Free energy of the spin-½ XY ferromagnet on the bow-tie lattice with two types of bond at T = 3

The infinite bow-tie lattice has sites A and B in each cell (x,y). With a bare letter meaning cell 0, the bonds of type 1 are the translates of A–A(1,0), A–B and A–B(0,−1); those of type 2 are the translates of A–B(−1,0) and A–B(−1,−1). Each site has Pauli matrices X, Y, Z, and H is the sum of −XᵢXⱼ − YᵢYⱼ over bonds of type 1 and −(1/2) XᵢXⱼ − (1/2) YᵢYⱼ over bonds of type 2. Bound f = −T ln tr e^(−H/T) per site.

Bounds are rounded outwards (lower ones down, upper ones up). Gaps and their scale Δ come from the printed numbers, and Δ is rounded up.

Cover the lattice with copies of a tile of N sites. The product of their Gibbs states gives Nf ≤ −T ln tr e^(−H_tile/T) + ⟨cut bonds⟩ (Gibbs–Bogoliubov). For a lower bound, put bonds related by H's symmetries in one class, and divide each coupling in the tile by the share of its class that the tiles keep. H is then the mean of that tiling's symmetric images, and as f is concave in H, Nf is at least the scaled tile's free energy.

The tile 1 = A, 2 = B has these levels, with Sᶻ = ΣZᵢ/2.
Sᶻ = 0: on ↑↓, ↓↑, [0, −2; −2, 0] gives −2, 2
Sᶻ = ±1: 0
The trace is e^(2/3) + 2 + e^(−2/3) ≈ 4.4612, and the cut bonds average zero, so f ≤ −2.2431. It lacks a class of bond, and so gives no lower bound.

The tile 1 = B(0,−1), 2 = A, 3 = B, 4 = A(1,0), repeated by (2,0) and (1,1), has these levels.
Sᶻ = 0: on ↑↑↓↓, ↑↓↑↓, ↑↓↓↑, ↓↑↑↓, ↓↑↓↑, ↓↓↑↑, [0, −2, −2, 0, −1, 0; −2, 0, −1, −2, 0, −1; −2, −1, 0, 0, −2, 0; 0, −2, 0, 0, −1, −2; −1, 0, −2, −1, 0, −2; 0, −1, 0, −2, −2, 0] gives −1 − √19, −2, 1 − √3, 2, 1 + √3, −1 + √19
Sᶻ = ±1: on ↑↑↑↓, ↑↑↓↑, ↑↓↑↑, ↓↑↑↑, [0, −1, −2, −1; −1, 0, −2, 0; −2, −2, 0, −2; −1, 0, −2, 0] gives −4.218, 0, 1.300, 2.919
Sᶻ = ±2: 0
With them unrounded, the trace is e^(1.79) + 2e^(1.41) + e^(2/3) + e^(0.24) + 4 + … ≈ 24.646, so f ≤ −2.4034. Scaling 1–2, 2–3, 1–4, 2–4, 3–4 by 2 makes the trace e^(3.573) + 2e^(2.812) + e^(4/3) + e^(0.49) + 4 + … ≈ 79.98, so f ≥ −3.2864.

These are the bounds from the tiles found to keep the most squared coupling, with times that leave out that search.
N | bonds kept | f ≥ | f ≤ | time
2 | 1 of 5 | – | −2.2431 | <0.01 s
4 | 5 of 10 | −3.2864 | −2.4034 | 0.01 s
6 | 8 of 15 | −3.1684 | −2.4228 | 0.02 s
8 | 12 of 20 | −3.0782 | −2.4805 | 0.04 s
10 | 16 of 25 | −3.0061 | −2.4867 | 0.2 s
12 | 20 of 30 | −2.9638 | −2.5151 | 3 s

Now order the sites by y, then x, then letter. Give each a shield, a few earlier sites, and let h be its bonds to earlier sites. By strong subadditivity, f is at least the mean over sites of ⟨h⟩ − T[S(site and shield) − S(shield)]. Each term alone is at least −T ln λmax(R), where R is e^(−h/T) traced over the site.
A has the earlier neighbours B(−1,0), A(−1,0), B(0,−1), B(−1,−1), and R spans 2.000 to 3.726. Its shield then grows by B(1,−1).
B has the earlier neighbour A, and R = 2.231. Its shield then grows by B(−1,0), B(1,−1), B(0,−1), B(−2,0).
So −(3/2) ln(3.726 × 2.231) gives f ≥ −3.18. The Markov entropy decomposition instead minimizes that mean over density matrices that agree wherever their images under H's symmetries overlap, with shields grown to k sites. Its gap to the best tiling's f ≤ −2.5151 is given relative to Δ = 0.700, the most that the best lower bound lets f lie below −T ln 2.
k | unknown averages | f ≥ | gap/Δ | time
1 | 66 | −2.9590 | 63% | 0.2 s
2 | 66 | −2.8854 | 53% | 0.2 s
3 | 79 | −2.8584 | 49% | 0.2 s
4 | 112 | −2.8200 | 44% | 0.2 s
5 | 513 | −2.7792 | 38% | 2 s

These are some uncertified averages in the density matrices that attain those bounds.
average | k = 1 | k = 2 | k = 5
⟨XX⟩ on A, A(1,0) | 0.437 | 0.429 | 0.412
⟨XX⟩ on A, B | 0.431 | 0.394 | 0.367
⟨XX⟩ on A, B(−1,0) | 0.382 | 0.339 | 0.288
⟨XX⟩ on B(−1,0), B(0,−1) | 0.512 | 0.404 | 0.181
⟨XX⟩ on B(−1,0), B(−1,−1) | 0.554 | 0.485 | 0.173
⟨XX⟩ on A(−1,0), B(0,−1) | 0.517 | 0.507 | 0.288
⟨XX⟩ on B(0,−1), B(−1,−1) | 0.512 | 0.214 | 0.186

With translations as the only lattice symmetry, k = 4 gives −2.8267. For comparison, the high-temperature series −T ln 2 − (7/4)T⁻¹ − T⁻² + (139/96)T⁻³ is no bound. It is set beside the bounds on f here.
T | k = 4 ≥ | tiles ≤ | series
12 | −8.496 | −8.423 | −8.470
6 | −4.526 | −4.375 | −4.472
3 | −2.820 | −2.515 | −2.720
3/2 | −2.354 | −1.829 | −2.222
3/4 | −2.333 | −1.660 | −1.199